Bounds on the magnetization of the Hubbard model on a chain with triangles and three sites per cell at n = 1

Spin-½ electrons move on an infinite one-dimensional lattice with sites A, B and C in each cell. Each cell's bonds, with the far end's cell offset in brackets, are of four types:
  α: A–B
  β: B–C
  γ: A–A(1)
  δ: A–B(1), B–A(1)
Coordination numbers are 5 for A, 4 for B, and 1 for C.

  H = −Σ_bonds t T_ij + Σ_sites U d_i,

with T_ij = Σ_σ (c†_iσ c_jσ + h.c.), n_i = n_i↑ + n_i↓ and d_i = n_i↑ n_i↓. Here t = 1 and U = 5. There is n = 1 electron per site. Let m be twice the total Sᶻ per site, and e(m) the lowest energy per site at that m. How large can m be in a ground state, with and without a field term −b m?

Bounds are rounded outwards (lower ones down, upper ones up), the lines' intercepts down and trial values Φ up. Percentages come from the printed numbers, and the percentage of saturation is rounded up.

Lower bounds come from Anderson's argument. In a symmetry-averaged state equivalent terms have equal means, so one cell of H − μ Σ n_i − 2bSᶻ has the same mean as any cluster operator h with the same total coefficient for each type of term. That mean is at least the lowest level of h over all particle numbers. The coefficients are optimized on the sites A0 B0 C0 A1, and then on A0 B0 A1 B1 C1 A2 B2, there with T_ij and S_i·S_j allowed on further pairs (S_i the spin at i), in 2 s a point. Sites are named by position, so B1 is site B of cell 1. Upper bounds are from matrix-product states of bond dimension up to 56. The gap between the two is given relative to the energy 0.598 that the lowest trial state gains over uncorrelated sites, filled at random so as to minimize just the on-site terms. These have energy 0.

At m = 1/9, with sites numbered from 1 as listed, the coefficients on four sites, at μ = 3.52 and b = 0.16, round to
  h = −T_12 − T_23 − T_14 − 2 T_24 − 0.13 d_1 + 5.13 d_4 + 5 d_2 + 5 d_3 − 0.38 n_1 − 3.14 n_4 − 3.52 n_2 − 3.52 n_3 − 0.2 Sᶻ_1 − 0.12 Sᶻ_4 − 0.32 Sᶻ_2 − 0.32 Sᶻ_3.
With 0, 1, 2, … electrons the lowest levels are about 0.00, −6.06, −10.60, −13.751, −13.753, −13.755, −12.66, −10.17, −6.12. The proved minimum gives e ≥ [−13.7550 + 3.52 × 3 + 0.16 × 1/3]/3 ≥ −1.048. A separate certificate, not shown, has less rounded coefficients, and its own minimum over all particle numbers gives −1.047.

At m = 7/9, the coefficients on four sites, at μ = 1.76 and b = 2.02, round to
  h = −T_12 − T_23 − T_14 − 2 T_24 + 0.12 d_1 + 4.88 d_4 + 5 d_2 + 5 d_3 + 0.32 n_1 − 2.08 n_4 − 1.76 n_2 − 1.76 n_3 − 1.39 Sᶻ_1 − 2.65 Sᶻ_4 − 4.04 Sᶻ_2 − 4.04 Sᶻ_3.
The levels are about 0.00, −6.18, −9.95, −11.345, −11.341, −11.08, −7.76, −2.70, 4.44. The proved minimum gives e ≥ [−11.3450 + 1.76 × 3 + 2.02 × 7/3]/3 ≥ −0.451. A separate certificate with less rounded coefficients gives −0.450.

The table's other lower bounds, including all those on 7 sites, come from separate certificates that are not shown. Unless stated otherwise, what follows uses the better lower bound in each row. Full polarization is m = 1. Each certificate holds at every m, as a line of slope b below e(m).
m | lower bound, 4 sites | lower bound, 7 sites | upper bound | gap | the better bound's line
0 | −1.057 | −0.717 | −0.598 | 20% | −0.717
1/9 | −1.047 | −0.716 | −0.592 | 21% | −0.719 + 0.026m
1/3 | −0.991 | −0.693 | −0.573 | 20% | −0.786 + 0.277m
5/9 | −0.851 | −0.567 | −0.457 | 18% | −1.002 + 0.782m
2/3 | −0.674 | −0.478 | −0.386 | 15% | −1.019 + 0.811m
7/9 | −0.450 | −0.380 | −0.288 | 15% | −1.71 + 1.709m
The fully polarized state is a single product state, with e(1) = 0 exactly.

Without a field, no line may lie above a trial energy at the ground state's m. Here the state with m = 0 reaches −0.598, so m ≤ (−0.598 + 1.002)/0.782 ≤ 0.52. That is 52% of saturation at most. By convexity and spin reversal e(0) is the minimum, so full polarization costs at least 0.000 + 0.598 = 0.598 and at most 0.000 + 0.717 = 0.717 per site. To beat the state with m = 7/9, saturation needs b ≥ (0.000 + 0.288)/(2/9) ≥ 1.296.

In a field, m minimizes e − bm. A line a + sm and a trial value Φ of e − bm then require a + (s − b)m ≤ Φ.
  At b = 0.3 the state with m = 1/3 reaches −0.673, so m ≤ (−0.673 + 1.019)/(0.811 − 0.3) ≤ 0.68.
  At b = 0.7 the state with m = 2/3 reaches −0.852, so m ≥ (−0.852 + 0.719)/(0.026 − 0.7) ≥ 0.19 and m ≤ (−0.852 + 1.710)/(1.709 − 0.7) ≤ 0.86.
  At b = 1 the state with m = 7/9 reaches −1.065, so m ≥ (−1.065 + 0.786)/(0.277 − 1) ≥ 0.38 and m ≤ (−1.065 + 1.710)/(1.709 − 1) ≤ 0.91.
  At b = 1.4 the state with m = 1 reaches −1.400, so m ≥ (−1.400 + 1.019)/(0.811 − 1.4) ≥ 0.64.

Convexity also brackets the field that holds a given m between chords (lower limits under 0.01 are left out):
  m = 1/9: b ≤ (−0.457 + 0.716)/(4/9) ≤ 0.59
  m = 1/3: b ≤ (−0.288 + 0.693)/(4/9) ≤ 0.92
  m = 5/9: b ≥ (−0.567 + 0.592)/(4/9) ≥ 0.05 and b ≤ (−0.288 + 0.567)/(2/9) ≤ 1.26
  m = 2/3: b ≥ (−0.478 + 0.573)/(1/3) ≥ 0.28 and b ≤ (0.000 + 0.478)/(1/3) ≤ 1.44
  m = 7/9: b ≥ (−0.380 + 0.573)/(4/9) ≥ 0.43 and b ≤ (0.000 + 0.380)/(2/9) ≤ 1.71